C–H stretches of acryloyl bromide with 3 quanta

In acryloyl bromide (SMILES C=CC(=O)Br), with the dihedral O–C–C–C near 0°, take 2 C–H bonds that share their C atom, namely those of the CH₂ group, and no other motion. With Δrᵢ a bond's extension and Morse parameters a = 1.9 Å⁻¹, let xᵢ = aᵢΔrᵢ ∈ ℝ, pᵢ = −i∂/∂xᵢ and yᵢ = 1 − exp(−xᵢ). Masses, angles and B3LYP/def2-SVP force constants, rounded, give in cm⁻¹

H = 65.5(p₁² + p₂²) − 4.78p₁p₂ + 39400(y₁² + y₂²) − 30y₁y₂.

With eigenvalues E₀ ≤ E₁ ≤ … counted by multiplicity, enclose the cluster E₆ to E₉, in which the bonds share 3 quanta. All claims are about this model, not about experiment.

Bounds, including derived ones and the highest Ritz value, are rounded outwards (lower ones down, upper ones up), and the fraction paid for each cross term is rounded up. Percentages come from the printed numbers.

Uncoupled, the Morse levels are 3212.911(v + ½) − 65.5(v + ½)². In products of those states the cluster's diagonal energies are 12032.8 for |30⟩, |03⟩; 12294.7 for |21⟩, |12⟩. Moving one quantum gives elements such as ⟨30|H|21⟩ = −90.0 and ⟨21|H|12⟩ = −104.1; for harmonic bonds 1 and 2 with a single quantum it would be −2.39·24.53 − 15/24.53 = −59.2, where 24.53 is √(39400/65.5). The eigenvalues of this block are the usual local-mode estimate, and are not bounds.

To count levels, pay for each cross term out of its two squares (2|ab| ≤ a² + b²). That leaves 0.963 of the pᵢ² terms and 0.999 of the yᵢ² terms, so H is at least a sum of Morse oscillators with levels 3151.336(v + ½) − 63.0765(v + ½)². It gives E₆ ≥ 11816.8, which is 170 too low. But it has just 10 states with at most 3 quanta, and the lowest of the others, |04⟩, proves E₁₀ ≥ 14463.6.

That is 2045 above the highest Ritz value in those 10 products, 12419.05, so Temple's inequality, with that Ritz vector's variance, gives E₉ ≥ 12411.13. For the other levels it would divide by spacings inside the cluster. Lehmann's method needs only the outer gap: if (H − λ)(H − 14463.6) is negative on a j-dimensional space, then E_(10−j) > λ. The table gives the distance between Lehmann's and Ritz's bounds before rounding (but with their floating-point margins), for three levels and for the widest in the cluster, which is also given relative to the cluster's spread of 429.

quanta in the basis | functions | E₀ | E₆ | E₉ | widest | widest/spread | time
≤ 3 | 10 | 0.0016 | 5.2 | 7.9 | 8.4 | 2.0% | 20 ms
≤ 5 | 21 | 1.4×10⁻⁵ | 1.0 | 0.43 | 1.1 | 0.26% | 20 ms
≤ 7 | 36 | 4.5×10⁻⁷ | 0.019 | 0.0096 | 0.019 | 0.0044% | 30 ms
≤ 9 | 55 | 1.7×10⁻⁷ | 0.00049 | 0.00032 | 0.00054 | 0.00013% | 40 ms

The best enclosures are 3179.63940 ≤ E₀ ≤ 3179.63941 and the following. The last column is the Ritz state's weight on products with all quanta in one bond, uncertified.

level | enclosure | block's eigenvalue | which is | weight
E₆ | [11987.1438, 11987.1444] | 11988.99 | too high | 0.82
E₇ | [12011.6409, 12011.6415] | 12013.66 | too high | 0.95
E₈ | [12231.8529, 12231.8535] | 12234.27 | too high | 0.18
E₉ | [12416.0824, 12416.0828] | 12418.12 | too high | 0.05

The same calculation encloses the lower clusters. The lowest 2 levels of a cluster span [111.28, 111.29] with 1 quantum, [64.410, 64.411] with 2 and [24.496, 24.498] with 3. So for these C–H bonds the span provably shrinks from 1 to 3 quanta.

Gaps and ratios use the printed bounds unless stated. Intermediate decimals and uncertified values are each rounded from full precision.